Moment hierarchy for the spin-2 Heisenberg model on the breathing pyrochlore lattice, J = (1, −1)

Spins 2 sit on the infinite breathing pyrochlore lattice. Its 3D cell has four sites (A1 to A4), and A2(0,0,1) is A2 shifted by (0,0,1) cells. Each cell's twelve bonds form two symmetry classes:
class 1, J₁ = 1: A1–A2, A1–A3, A1–A4, A2–A3, A2–A4, A3–A4 (making tetrahedra)
class 2, J₂ = −1: A1–A2(0,0,1), A1–A3(0,−1,0), A1–A4(−1,0,0), A2–A3(0,−1,−1), A2–A4(−1,0,−1), A3–A4(−1,1,0) (making tetrahedra)
H = Σ J Sᵢ·Sⱼ counts each bond once, with ħ = 1. Bound the ground-state energy per site, e.

Bounds and proved ranges are rounded outwards (lower ends down, upper ends up), and a tiny safety margin can shift even round values. Gaps and percentages come from the printed numbers.

Let c₁, c₂ be the means of ⟨S·S⟩ over each class. Then e = 1.5 c₁ − 1.5 c₂. Adding angular momenta shows −c₂ ≥ −4 on a bond and 6c₁ ≥ −12 on a tetrahedron (A1, A2, A3, A4). Multiplying by 1.5 and 0.25 and summing gives e ≥ −9.0000.

Any state bounds e from above. These repeat a unit along the given cell vectors, perhaps with commuting or disjoint gates on top, so that interval arithmetic can evaluate them on the infinite lattice.
optimized unit | repeated by | e ≤
eight unentangled spins | (1,0,0) (1,−1,1) (0,1,1) | −8 + 10⁻⁶
eight spins with 24 commuting gates exp(−iθSᶻSᶻ), one a bond, in local axes | (1,0,0) (1,−1,1) (0,1,1) | −8.2084
two 4-site clusters | (1,0,0) (1,−1,1) (0,1,1) | −8.2173
two 4-site clusters joined by four 2-site gates | (1,0,0) (1,−1,1) (0,1,1) | −8.2173

The matrix ⟨P†Q⟩ over any list of operators is positive semidefinite in every state. A ground state averaged over symmetries keeps its energy, so entries can be equated under translations and 24 point operations, and many vanish or coincide by spin symmetries and time reversal. Optimizing over the remaining entries, or moments, is a semidefinite program, whose dual certificate is verified in interval arithmetic. The list is centred on A1, with 1 included, and reach is the sum of an operator's sites' distances from the centre, in bonds. For example, with A1, A2, A2(0,0,1) as sites 0 to 2, the matrix's real part, summed over components, includes
P \ Q | S₀ | S₁ | S₂ | iS₀×S₁ | iS₀×S₂
S₀ | 6 | c₁ | c₂ | −c₁ | −c₂
S₁ | c₁ | 6 | ⟨S₁·S₂⟩ | c₁ | 0
S₂ | c₂ | ⟨S₁·S₂⟩ | 6 | 0 | c₂
iS₀×S₁ | −c₁ | c₁ | 0 | 36 − c₁ − ⟨(S₀·S₁)²⟩ | 6⟨S₁·S₂⟩ − Re⟨(S₀·S₁)(S₀·S₂)⟩
iS₀×S₂ | −c₂ | 0 | c₂ | 6⟨S₁·S₂⟩ − Re⟨(S₀·S₁)(S₀·S₂)⟩ | 36 − c₂ − ⟨(S₀·S₂)²⟩

rung | operators added (how many) | moments | e ≥ | relative gap to −8.2173 | uncertified c₁, c₂ | seconds
1 | Sᵢ to reach 1 (7) | 4 | −12.0001 | 46% | −2.00, 6.00 | <0.1
2 | Sᵢ to reach 3 (73) | 53 | −12.0001 | 46% | −2.00, 6.00 | <0.1
3 | Sᵢ·Sⱼ on bonds to reach 4 (48) | 133 | −12.0001 | 46% | −2.00, 6.00 | <0.1
4 | Sᵢ×Sⱼ on bonds to reach 5 (102) | 495 | −8.3722 | 1.9% | −1.65, 3.93 | 0.7
5 | rank-2 SᵢSⱼ on bonds to reach 4 (48) | 495 | −8.3720 | 1.9% | −1.65, 3.93 | 0.7
6 | products of spins two steps apart to reach 2 (81) | 1102 | −8.3377 | 1.5% | −1.64, 3.92 | 2
7 | three-spin products to reach 2 (60) | 1360 | −8.3311 | 1.4% | −1.63, 3.92 | 3
8 | Sᵢ to reach 4 (151); Sᵢ·Sⱼ on bonds to reach 8 (360); rank-2 SᵢSⱼ on bonds to reach 6 (168); three-spin products to reach 4 (284) | 6710 | −8.3252 | 1.3% | −1.63, 3.92 | 150
Rank 2 is the symmetric traceless part of the tensor product, and pairs two steps apart get all three products. Three-spin products live on connected triples, as Sᵢ(Sⱼ·Sₖ) and Sᵢ·(Sⱼ×Sₖ). The levels of a bond require −c₂ ≥ −4, but rungs 1, 2 and 3 have −6.00, −6.00 and −6.00. Rung 4 has −3.93. Here and below, a list inherits the bound of any list that it contains, where that is higher than its own solve gave.

Starting from rung 7's −8.3311, each group of operators is either dropped or extended by one shell, and the extensions' gains were used to choose rung 8:
operators | e ≥ if dropped | next reach (how many) | moments | e ≥ if extended
Sᵢ | −8.4081 | 4 (151) | 1895 | −8.3287
Sᵢ·Sⱼ on bonds | −8.3430 | 5 (102) | 1603 | −8.3311
Sᵢ×Sⱼ on bonds | −8.5387 | 6 (168) | 1816 | −8.3311
rank-2 SᵢSⱼ on bonds | −8.3312 | 5 (102) | 1603 | −8.3311
products of spins two steps apart | −8.3634 | 3 (189) | 2108 | −8.3299
three-spin products | −8.3377 | 3 (140) | 1949 | −8.3281
Dropping Sᵢ×Sⱼ on bonds costs most, 0.2076 or 182% of that rung's gap. Of the extensions that were run, that of three-spin products gains most, 0.003 or 2.6% of that rung's gap.

Rung 8 raises the −9.0000 worked out above to −8.3252, with a separate certificate that isn't printed. So −8.3252 ≤ e ≤ −8.2173, which is 0.2173 to 0.3252 below the unentangled state's −8. Minimizing and maximizing a mean under rung 7 and e ≤ −8.2173 bounds it too.
symmetry-averaged mean | rung 8, uncertified | best trial state | proved range
c₁ | −1.630 | −1.576 | −1.748 to −1.480
c₂ | 3.920 | 3.902 | 3.730 to 3.998
S·S on A1–A2(−1,0,0) (2 steps) | −1.389 | not run | −1.491 to −1.197
S·S on A1–A1(1,0,0) (2 steps) | −1.391 | not run | −1.580 to −1.161
S·S on A1–A1(1,−1,0) (3 steps) | −1.389 | not run | −1.595 to −0.945
S·S on A1–A2(1,−1,0) (3 steps) | 1.966 | not run | ≥ 0.612 (valid, but the solve stopped short)
S·S on A1–A1(1,1,1) (4 steps) | 1.965 | not run | not run

At other values of the spin S, rung 7 and a state with commuting gates, its repeating unit and angles chosen afresh for each row, give these bounds, beside the rung's uncertified means, all divided by S²:
S | e/S² ≥ | e/S² ≤ | relative gap | c₁ | c₂ | S·S on A1–A2(−1,0,0)
1/2 | −2.3995 | −2.2405 | 7.1% | −0.71 | 0.89 | −0.36
1 | −2.1773 | −2.1088 | 3.2% | −0.50 | 0.95 | −0.36
3/2 | −2.1129 | −2.0704 | 2.1% | −0.44 | 0.97 | −0.35
5/2 | −2.0654 | −2.0413 | 1.2% | −0.39 | 0.98 | −0.35
3 | −2.0540 | −2.0342 | 0.97% | −0.38 | 0.99 | −0.34